Seven quantum particles joined as a network of 11 bonds: bounds from springs

Seven distinguishable particles of mass 1 move in the two-dimensional continuum at zero total momentum. They are bonded along 14, 17, 24, 25, 34, 35, 45, 47, 56, 57, 67, and H = Σpᵢ²/2mᵢ + Σ_bonds v(r), with ħ = 1. Bound the ground-state energy E for v = ln r and v = r.

Bounds are rounded outwards (lower ones down, upper ones up), and the constants in their formulas in the safe direction. Percentages come from the printed numbers.

If the kinetic energy is at least Σap², with each p conjugate to its bond, then E is at least the sum of the lowest levels e(a) of ap² + v. The naive split divides each particle's 1/2m equally among its bonds. Any springs kr²/2 on the bonds give a split that wastes nothing: if their ground state has ⟨r²⟩ = D on a bond, then a = kD²/2 and p = Σₗ⟨rₗ·r⟩pₗ/⟨r²⟩ (optimized Hall–Post). In the tables D, a and e are rounded down in turn, and sums count each bond of a row. For k = 1 the normal modes' z = ω² solve (z − 2)(z − 6)(z² − 6z + 7)(z² − 8z + 11) = 0, and are 1.59, 1.76, 2, 4.41, 6, 6.24, so Σω = ΣD ≈ 11.05.
bonds | naive a | D | a
14, 56 | 1/4 + 1/10 = 7/20 | 1.05204 | 0.55339
17, 67 | 1/4 + 1/8 = 3/8 | 1.07013 | 0.57258
24, 25, 34, 35 | 1/4 + 1/10 = 7/20 | 1.04428 | 0.54526
45 | 1/10 + 1/10 = 1/5 | 0.83810 | 0.35120
47, 57 | 1/10 + 1/8 = 9/40 | 0.89485 | 0.40037

For v = ln r, scaling gives e(a) ≥ 0.526508 + (ln a)/2. The best springs obey k ∝ 1/D, solved by iteration (0.06 s) and rounded.
bond | naive e | e at k = 1 | tuned k | D | a | e
14 (×2) | 0.0015 | 0.2306 | 0.75 | 1.19918 | 0.53926 | 0.2177
17 (×2) | 0.0360 | 0.2477 | 0.73 | 1.22558 | 0.54824 | 0.2259
24 (×4) | 0.0015 | 0.2232 | 0.76 | 1.18064 | 0.52968 | 0.2087
45 | −0.2783 | 0.0033 | 1 | 0.89646 | 0.40182 | 0.0706
47 (×2) | −0.2194 | 0.0688 | 0.93 | 0.96247 | 0.43075 | 0.1053
Summing over bonds gives E ≥ −0.6361 (naive), 1.9903 (k = 1) and 2.0032 (tuned k). Parabolas α + 1.24 kr²/2 that touch v lie above it, so envelope theory gives Σα + Σω ≤ −5.4592 + 9.8640 × √1.24, and E ≤ 5.5249. A Gaussian with variances sD has ⟨H⟩ ≤ 2.4660/s + 5.5 ln s + 1.2620, so E ≤ 2.3502 at s = 0.448. Write it as exp(−ρ²/4s). Any function of this hyperradius ρ sees at most −0.82200∇² + 11 ln ρ − 11.933 in 12 dimensions, the operator that reproduces those terms, so E ≤ 2.2764.
Thus 2.0032 ≤ E ≤ 2.2764. Relative to ⟨T⟩ = 5.5, the three splits fall short by 53%, 5.2% and 5.0%, and the envelope misses by 59%. Tuning the springs closes 5% of the gap left at k = 1.

For v = r, scaling gives e(a) ≥ 1.73721 a^(1/3). The best springs obey k ∝ 1/√D, solved by iteration (0.07 s) and rounded.
bond | naive e | e at k = 1 | tuned k | D | a | e
14 (×2) | 1.224 | 1.42625 | 0.88 | 1.11473 | 0.54675 | 1.42052
17 (×2) | 1.252 | 1.44255 | 0.87 | 1.13638 | 0.56174 | 1.43338
24 (×4) | 1.224 | 1.41923 | 0.89 | 1.10036 | 0.53880 | 1.41360
45 | 1.015 | 1.22566 | 1 | 0.86350 | 0.37281 | 1.25030
47 (×2) | 1.056 | 1.28038 | 0.97 | 0.92426 | 0.41431 | 1.29507
Summing over bonds gives E ≥ 12.975 (naive), 15.20094 (k = 1) and 15.20264 (tuned k). Parabolas α + 1.1 kr²/2 that touch v lie above it, so envelope theory gives Σα + Σω ≤ 5.513 + 10.514 × √1.1, and E ≤ 16.541. A Gaussian with variances sD has ⟨H⟩ ≤ 2.6283/s + 14.152 √s, so E ≤ 15.260 at s = 0.517. Functions of its hyperradius see at most −0.87610∇² + 4.1713 ρ in 12 dimensions, so E ≤ 15.246.
Thus 15.20264 ≤ E ≤ 15.246. Relative to the best upper bound, the three splits fall short by 15%, 0.30% and 0.28%, and the envelope misses by 8.5%. Tuning the springs closes 4% of the gap left at k = 1.